Band minimum with Rashba spin–orbit coupling and a Zeeman term, in a rectangular lattice with plane group pg

A spin-½ particle in the infinite plane has H = p² + 0.8 p₁σy − 0.8 p₂σx + 0.2 σz + V, where p₁ and p₂ are the components of −i∇ along ∇x and across it (on the side of ∇y), and

V = 2 C₁ + 1.5 C₂ + C₃
C₁ = sin x sin y
C₂ = sin x cos y
C₃ = sin 2x cos y

The coordinates are the phases bᵢ·r of the cell's reciprocal basis, so ∇² = ∂x² + 2∂y², with energies in units of ħ²b₁²/2m. Reciprocal vectors G = (h, j) have integer entries, and |G|² = h² + 2j². Bound its least energy E₁ over all Bloch vectors. Γ is the point k = 0.

Bounds are rounded outwards (lower ones down, upper ones up), and squared distances are rounded up. Percentages come from the printed numbers.

Term by term V ≥ −(2×1 + 1.5×1 + 1×1) = −4.5, and subdividing the cell proves V ≥ v = −2.8. First bound E₀, the least energy of p² + V, whose eigenfunction is positive and so fully symmetric.

function | t = p² | mean square
f₁ = 1 | 0 | 1
f₂ = sin x sin y | 3 | 1/4
f₃ = sin x cos y | 3 | 1/4
f₄ = cos 2x | 4 | 1/2
f₅ = sin 2x cos y | 6 | 1/4
f₆ = cos 2y | 8 | 1/2
f₇ = sin 2y | 8 | 1/2
f₈ = cos x sin 2y | 9 | 1/4
f₉ = cos 2x cos 2y | 12 | 1/4
f₁₀ = cos 2x sin 2y | 12 | 1/4
f₁₁ = cos 3x sin 2y | 17 | 1/4

C₁f₁ = f₂
C₂f₁ = f₃
C₃f₁ = f₅
Vf₁ = 2 f₂ + 1.5 f₃ + f₅
C₁f₂ = (1/4) f₁ − (1/4) f₄ − (1/4) f₆ + (1/4) f₉
C₂f₂ = (1/4) f₇ − (1/4) f₁₀
C₃f₂ = (1/4) f₈ − (1/4) f₁₁
Vf₂ = 0.5 f₁ − 0.5 f₄ − 0.5 f₆ + 0.375 f₇ + 0.25 f₈ + 0.5 f₉ − 0.375 f₁₀ − 0.25 f₁₁

Orthogonal to f₁ and f₂, p² + V ≥ t + v ≥ 1 − 2.8 = −1.8. So E = −1.801 is a lower bound if the Schur complement of p² + V − E on f₁ and f₂ is nonnegative. Each other function lowers that by at most the product of its couplings over t + v − E, which leaves [[a, b], [b, c]], with
a = 1.801 − 0.5625/2.001 − 0.25/5.001 ≥ 1.4699
c = 1.20025 − 0.125/3.001 − 0.1953125/7.001 − 0.015625/8.001 − (25/256)/11.001 − 0.015625/16.001 ≥ 1.1188
b = 0.5
As a > 0 and ac ≥ b², E₀ ≥ −1.801. From above, f₁ + u f₂ has energy (u + 0.75 u²)/(1 + 0.25 u²), and u = −0.61 gives E₀ ≤ −0.302. More functions give −0.5373 ≤ E₀ ≤ −0.5372.

Without V the least energy is min [p² − √(0.64 p² + 0.04)] = −0.2225, so E₁ ≥ −3.023. Multiplying the minimizing spinor plane wave by that eigenfunction gives E₁ ≤ E₀ − 0.2225 ≤ −0.759. Completing squares, H = (p₁ + 0.4σy)² + (p₂ − 0.4σx)² − 0.32 + 0.2σz + V. A gauge field, even a matrix one, can't bring the kinetic energy below that of the spinor's modulus, so this diamagnetic inequality gives E₁ ≥ E₀ − 0.32 − 0.2 ≥ −1.058. Or give a share s of p² to the spin terms and the rest to V, and add the two parts' least energies. These rows include the best of s = 0.1, 0.2, …, 0.9:

s | spin part ≥ | lattice part ≥ | E₁ ≥
0.2 | −0.813 | −0.654 | −1.467
0.4 | −0.425 | −0.824 | −1.249
0.6 | −0.305 | −1.087 | −1.392

V's symmetries, with the spin turned to match and time reversed for each reflection, leave 1/2 of the zone, a quadrilateral with corners X = (1/2, 0), X′ = (−1/2, 0), S = (1/2, 1/2) and S′ = (−1/2, 1/2). Keep 130 spinor waves, and use H ≥ p² − 0.8 |p| − 3 on the rest, with |p| ≥ |G| − max |k|, in a Schur complement at energy 0.8, to get a lower matrix. Cut the domain into cells, and let μ be the lower matrix's least eigenvalue at k, which is at most the lowest band there. For any point c, μ − |k − c|² is concave in k, so its least value at the corners bounds the whole cell. With rounded entries, eight triangles give E₁ ≥ −0.933:

corners | μ there | c | squared distance to c | least difference
(0, 0), X′, (0, 1/4) | −0.835, −0.841, −0.836 | (−0.25, 0.12) | 0.092, 0.092, 0.097 | −0.933
(0, 1/4), X′, (−1/2, 1/4) | −0.836, −0.841, −0.817 | (−0.25, 0.12) | 0.097, 0.092, 0.097 | −0.933
(0, 1/4), (−1/2, 1/4), S′ | −0.836, −0.817, −0.754 | (−0.23, 0.31) | 0.061, 0.081, 0.146 | −0.900
(0, 1/4), (0, 1/2), S′ | −0.836, −0.785, −0.754 | (−0.2, 0.35) | 0.060, 0.085, 0.135 | −0.896
(0, 1/4), S, (0, 1/2) | −0.836, −0.754, −0.785 | (0.2, 0.35) | 0.060, 0.135, 0.085 | −0.896
X, (0, 0), (0, 1/4) | −0.841, −0.835, −0.836 | (0.25, 0.12) | 0.092, 0.092, 0.097 | −0.933
X, (1/2, 1/4), (0, 1/4) | −0.841, −0.817, −0.836 | (0.25, 0.12) | 0.092, 0.097, 0.097 | −0.933
(1/2, 1/4), S, (0, 1/4) | −0.817, −0.754, −0.836 | (0.23, 0.31) | 0.081, 0.146, 0.061 | −0.900

Ritz's value at (21/64, 0), found by the bisection below, gives E₁ ≤ −0.844812. The slack is the distance to the best upper bound, as a share of E₀ − E₁ ≈ 0.308. Now bisect the worst cell repeatedly, each half keeping its parent's bound if that is better. Here the corner values and distances aren't rounded.

method | E₁ ≥ | slack | time
diamagnetic | −1.058 | 69% | –
sharing, s = 0.4 | −1.249 | 131% | –
two triangles | −1.176 | 108% | 24 ms
eight triangles | −0.933 | 29% | 0.1 s
30 triangles | −0.863 | 5.9% | 0.7 s
120 triangles | −0.84519 | 0.12% | 2.9 s
500 triangles | −0.844829 | 0.0055% | 12 s

So −0.844829 ≤ E₁ ≤ −0.844812. At Γ the band is at least −0.835, so the minimum isn't there. The spin terms gain between 1.38 and 1.39 times what they do without V. At other couplings:

spin–orbit terms times | E₀ − E₁ | without V | a near-best k
0.5 | [0.221, 0.222] | 0.200 | (0, 0)
1 | [0.307, 0.308] | 0.223 | (0.33, 0)
1.5 | [0.558, 0.562] | 0.388 | (0, 0.38)